A donor in a prolate valley

The masses along x, y and z are 1, 1 and 20. In effective atomic units H = ½p_x² + ½p_y² + 0.025p_z² − 1/r. Enclose E, the third level with L_z = m = 2 and odd parity under z → −z, in the 3D continuum.

Bounds are rounded outwards (lower ones down, upper ones up). Gaps and percentages come from the printed numbers.

Lowering every inverse mass to 0.05 leaves a Coulomb level with n = 6, so E ≥ −1/(2·0.05·6²) ≥ −0.27778.

To prove E ≥ ε, show that H − ε has at most two negative eigenvalues. For a share t of the kinetic energy, write H − ε = [t(p² + λ²)/2 − 1/r] + W. The bracket is diagonal in the Sturmians, which are Coulomb functions with the common exponent λ and ⟨1/r⟩ = 1. Its entries are tλn − 1, with n = radial nodes + ℓ + 1, so only the first few are negative. W is a sum of squares ‖Xψ‖². Projecting each Xψ on a few Sturmians can only lower it, and leaves a finite matrix (Bazley–Fox).

Take t = 0.05, λ = 2.25 and ε = −0.12657, so that W = 0.475(p_x² + p_y²) + 0.0000075. Drop the last term, which is positive. Let c₁ to c₉ be ψ's coefficients on (nℓ) = 4f, 5f, 6f, 6h, 7f, 7h, 8f, 8h, 8k. The bracket is nonnegative on all others, and on these it gives
  −0.55c₁² − 0.4375c₂² − 0.325c₃² − 0.325c₄² − 0.2125c₅² − 0.2125c₆² − 0.1c₇² − 0.1c₈² − 0.1c₉².
Projected on n ≤ 7, the term in p_x² + p_y² adds
  2.843(c₁ + 0.3453c₂ − (3/128)c₃ + (21√5/128)c₄ − 0.04992c₅ + 0.1236c₆ − 0.02365c₇ + 0.04500c₈)²
  + 3.131(c₂ + (22√2/75)c₃ − 0.01687c₄ − 0.1446c₅ + 0.3578c₆ − 0.06851c₇ + 0.1303c₈)²
  + 3.135(c₃ − (√5/55)c₄ + (√30/20)c₅ − (√15/220)c₆ − (√330/110)c₇ + 0.3142c₈)²
  + 3.081(c₄ + (7√3/111)c₆ − 0.07038c₈ + 0.5095c₉)²
  + 1.959(c₅ − (√2/22)c₆ + (2√11/11)c₇ − (√13/22)c₈)²
  + 1.323(c₆ + (√26/13)c₈ − 0.1296c₉)²
  + 1.069(c₇)²
  + 1.069(c₈)²
  + 1.069(c₉)².
The sum has the diagonal 2.29, 3.03, 3.35, 3.14, 2.05, 1.60, 1.78, 1.61, 1.79. Eliminating c₉ down to c₁ gives the pivots 1.79, 1.59, 1.69, 1.33, 1.34, 1.60, 1.78, 1.35, 1.23. With no negative pivots, E ≥ −0.12657.

Now every square is projected on n ≤ N + 1 and ℓ ≤ max ℓ + 1. The upper bound is Rayleigh–Ritz's on n ≤ N, with its own λ, and both are checked in interval arithmetic.
N | max ℓ | functions | λ | t | lower | upper | gap/binding | seconds, given λ
6 | 5 | 4 | 2.3 | 0.049 | −0.130 | −0.021 | 2.9 | 0.07
8 | 7 | 9 | 2 | 0.046 | −0.093 | −0.026 | 1.8 | 0.07
10 | 9 | 16 | 2 | 0.039 | −0.079 | −0.0303 | 1.3 | 0.08
13 | 12 | 30 | 1.5 | 0.042 | −0.048 | −0.0343 | 0.37 | 0.09
17 | 13 | 54 | 1.2 | 0.049 | −0.0399 | −0.0356 | 0.12 | 0.1
23 | 15 | 98 | 1.2 | 0.049 | −0.0382 | −0.03627 | 0.052 | 0.1
31 | 18 | 168 | 1 | 0.049 | −0.03744 | −0.03661 | 0.022 | 0.2
43 | 22 | 310 | 1.2 | 0.049 | −0.037049 | −0.036894 | 0.0042 | 0.4
59 | 27 | 572 | 1.2 | 0.049 | −0.036976 | −0.036965 | 3.0e-4 | 1
λ and t are only roughly tuned in each row, so a row can do worse than an earlier bound. The binding energy obeys 0.036965 ≤ −E ≤ 0.036976, and relative gaps use its lower end. The earlier lower bounds fall short of the best upper one by 651% (heaviest mass) and 242% (the worked projection).

At N = 43 and ε = −0.037049, W = 0.4755(p_x² + p_y²) + 0.0005p_z² + 0.001769. Without the term in p_x² + p_y², the bound is −0.29; without p_z², the bound is −0.03726.

Keeping only the lowest angular momenta, at N = 43 and the same λ, with t searched afresh:
max ℓ | its weight in ψ at N = 59 (uncertified) | lower | upper
3 | 0.3527 | none found | −0.0203
5 | 0.1935 | none found | −0.0258
7 | 0.1928 | none found | −0.0300
9 | 0.1265 | none found | −0.0328
11 | 0.0691 | none found | −0.0346

The best Ritz function's moments (uncertified) are ⟨1/r⟩ ≈ 0.0739, ⟨x² + y²⟩ ≈ 216, ⟨z²⟩ ≈ 69.8, ⟨p_x² + p_y²⟩ ≈ 0.0546 and ⟨p_z²⟩ ≈ 0.386.

Other levels, bounded the same way:
sector | level | lower | upper | level − E ≥ | ≤
m = 0, even in z | 1 | −1.051166 | −1.051143 | −1.014201 | −1.014167
m = 0, odd in z | 1 | −0.512649 | −0.512641 | −0.475684 | −0.475665
m = 1, even in z | 1 | −0.184272 | −0.184270 | −0.147307 | −0.147294
m = 2, odd in z | 1 | −0.059728 | −0.059726 | −0.022763 | −0.022750

Varying the mass along z:
mass along z | binding at least | at most
6 | 0.026004 | 0.026006
14 | 0.033545 | 0.033549
20 | 0.036965 | 0.036976
28 | 0.04017 | 0.04030